The order of the low levels of BeH₂⁴⁺ (line, R = 2 bohr)

Two electrons move in the continuum around fixed nuclei: Be, H(1) and H(2) lie on a line in that order, with spacing R, where R = 2. In atomic units Ĥ = h₁ + h₂ + 1/r₁₂, with h = −∇²/2 − 4/r_Be − 1/r_H(1) − 1/r_H(2). Energies omit the nuclear repulsion, 1/2 + 4/2 + 4/4 = 3.5. The point group is C∞v, of whose rotations about the z axis only multiples of 45° are used to sort the states. Levels are numbered 1¹Σ⁺, 2¹Σ⁺, … in each sector. How much of their order can be proved?

Bounds are rounded outwards (lower ones down, upper ones up). Gaps come from the printed numbers.

The states of h below −1.11 are counted by the eigenvalues above 1 of its Birman–Schwinger kernel. Expanding that in 1518 Sturmians, with a bound on the rest, shows that eigenvalue number 19 is at most 0.966, so there are only 18: 8×σ + 4×π + δ. Gaussian orbitals |i⟩ approximate those, and 7×σ + 3×π + δ more allow for correlation. Bounds on their residuals prove h ≥ Σ eᵢ|i⟩⟨i| − 1.11(1 − P), where P projects on all 33. These are the main ones used below, with their radius about the centre of charge, their mean inverse distance from each kind of centre (which shows where they sit) and their e:

orbital | √⟨r²⟩ | ⟨1/r_Be⟩ | ⟨1/r_H(1)⟩ | ⟨1/r_H(2)⟩ | e
1σ | 1.08 | 4.00 | 0.50 | 0.25 | −8.752
2σ | 1.20 | 0.85 | 1.03 | 0.37 | −3.157
1π | 1.59 | 1.01 | 0.48 | 0.25 | −2.717
3σ | 2.11 | 1.03 | 0.37 | 0.21 | −2.571
4σ | 2.1 | 0.60 | 0.88 | 0.67 | −2.246
5σ | 2.8 | 0.42 | 0.71 | 0.81 | −1.717
2π | 2.3 | 0.50 | 0.57 | 0.36 | −1.708

Without repulsion a configuration has its bare energy, the sum of its e. A state with an electron outside P is only known to lie above −8.752 − 1.11 = −9.862, a ceiling on every bound from these orbitals. Bazley's projection restores part of the repulsion: by Cauchy–Schwarz, 1/r₁₂ is at least the operator that is (Q r₁₂ Q)⁻¹ on a set Q of configurations and 0 elsewhere, so that replacement lowers every level. Here Q holds all 1089 products, and the true Ĥ in the same space gives upper bounds (20 s). Each gap is relative to the level's distance below the one-electron ion at −8.751.

level | leading configuration (uncertified) | its bare energy | lower | upper | gap
1¹Σ⁺ | (1σ)² 98% | −8.752 − 8.752 = −17.504 | −15.312 | −15.150 | 2.5%
1³Σ⁺ | 1σ 2σ 93% | −8.752 − 3.157 = −11.909 | −11.239 | −11.232 | 0.28%
2¹Σ⁺ | 1σ 2σ 89% | −8.752 − 3.157 = −11.909 | −11.195 | −11.181 | 0.58%
1³Π | 1σ 1π 94% | −8.752 − 2.717 = −11.469 | −10.640 | −10.629 | 0.59%
1¹Π | 1σ 1π 89% | −8.752 − 2.717 = −11.469 | −10.581 | −10.561 | 1.1%
2³Σ⁺ | 1σ 3σ 68% | −8.752 − 2.571 = −11.323 | −10.572 | −10.563 | 0.50%
3³Σ⁺ | 1σ 4σ 54% | −8.752 − 2.246 = −10.998 | −10.502 | −10.493 | 0.52%
3¹Σ⁺ | 1σ 4σ 65% | −8.752 − 2.246 = −10.998 | −10.497 | −10.478 | 1.1%
4¹Σ⁺ | 1σ 3σ 78% | −8.752 − 2.571 = −11.323 | −10.457 | −10.436 | 1.2%
4³Σ⁺ | 1σ 5σ 85% | −8.752 − 1.717 = −10.469 | −10.039 | −10.007 | 2.5%
2³Π | 1σ 2π 89% | −8.752 − 1.708 = −10.460 | −10.018 | −9.999 | 1.5%
5¹Σ⁺ | 1σ 5σ 77% | −8.752 − 1.717 = −10.469 | −10.018 | −9.981 | 3.0%
2¹Π | 1σ 2π 85% | −8.752 − 1.708 = −10.460 | −10.005 | −9.982 | 1.9%

The same calculation puts every other level at −9.862 or above, so exactly 5·1 + 2·2 + 4·3 + 2·6 = 33 states lie lower, counting each level's spin and spatial degeneracy. The proved order is 1¹Σ⁺ < 1³Σ⁺ < 2¹Σ⁺ < 1³Π < {1¹Π, 2³Σ⁺} < {3³Σ⁺, 3¹Σ⁺} < 4¹Σ⁺ < {4³Σ⁺, 2³Π, 5¹Σ⁺, 2¹Π}, with chains of overlapping enclosures in braces. Within braces, 4³Σ⁺ lies below 2¹Π. Repulsion puts 3¹Σ⁺ below 4¹Σ⁺, although 1σ 4σ starts 0.325 above 1σ 3σ.

Separate Temple–Lehmann bounds with correlated Gaussians narrow 1¹Σ⁺ to [−15.15840094, −15.15839270], 1³Σ⁺ to [−11.233702, −11.233478] and 1³Π to [−10.63432, −10.63149].

Where one configuration makes up at least half of both a triplet and a singlet of the same symmetry, the best of these enclosures test Hund's rule. The means are those of the pure configuration in each spin:

configuration | levels | ⟨r₁₂⟩ | ⟨1/r₁₂⟩ | singlet − triplet | lower level
1σ 2σ | 1³Σ⁺, 2¹Σ⁺ | 1.62, 1.58 | 0.744, 0.851 | [0.038478, 0.052702] | triplet
1σ 1π | 1³Π, 1¹Π | 1.33, 1.26 | 0.911, 1.05 | [0.05049, 0.07332] | triplet
1σ 3σ | 2³Σ⁺, 4¹Σ⁺ | 1.44, 1.40 | 0.832, 1.00 | [0.106, 0.136] | triplet
1σ 4σ | 3³Σ⁺, 3¹Σ⁺ | 2.57, 2.55 | 0.528, 0.594 | [−0.004, 0.024] | undecided
1σ 5σ | 4³Σ⁺, 5¹Σ⁺ | 3.21, 3.21 | 0.412, 0.428 | [−0.011, 0.058] | undecided
1σ 2π | 2³Π, 2¹Π | 2.53, 2.52 | 0.482, 0.502 | [−0.006, 0.036] | undecided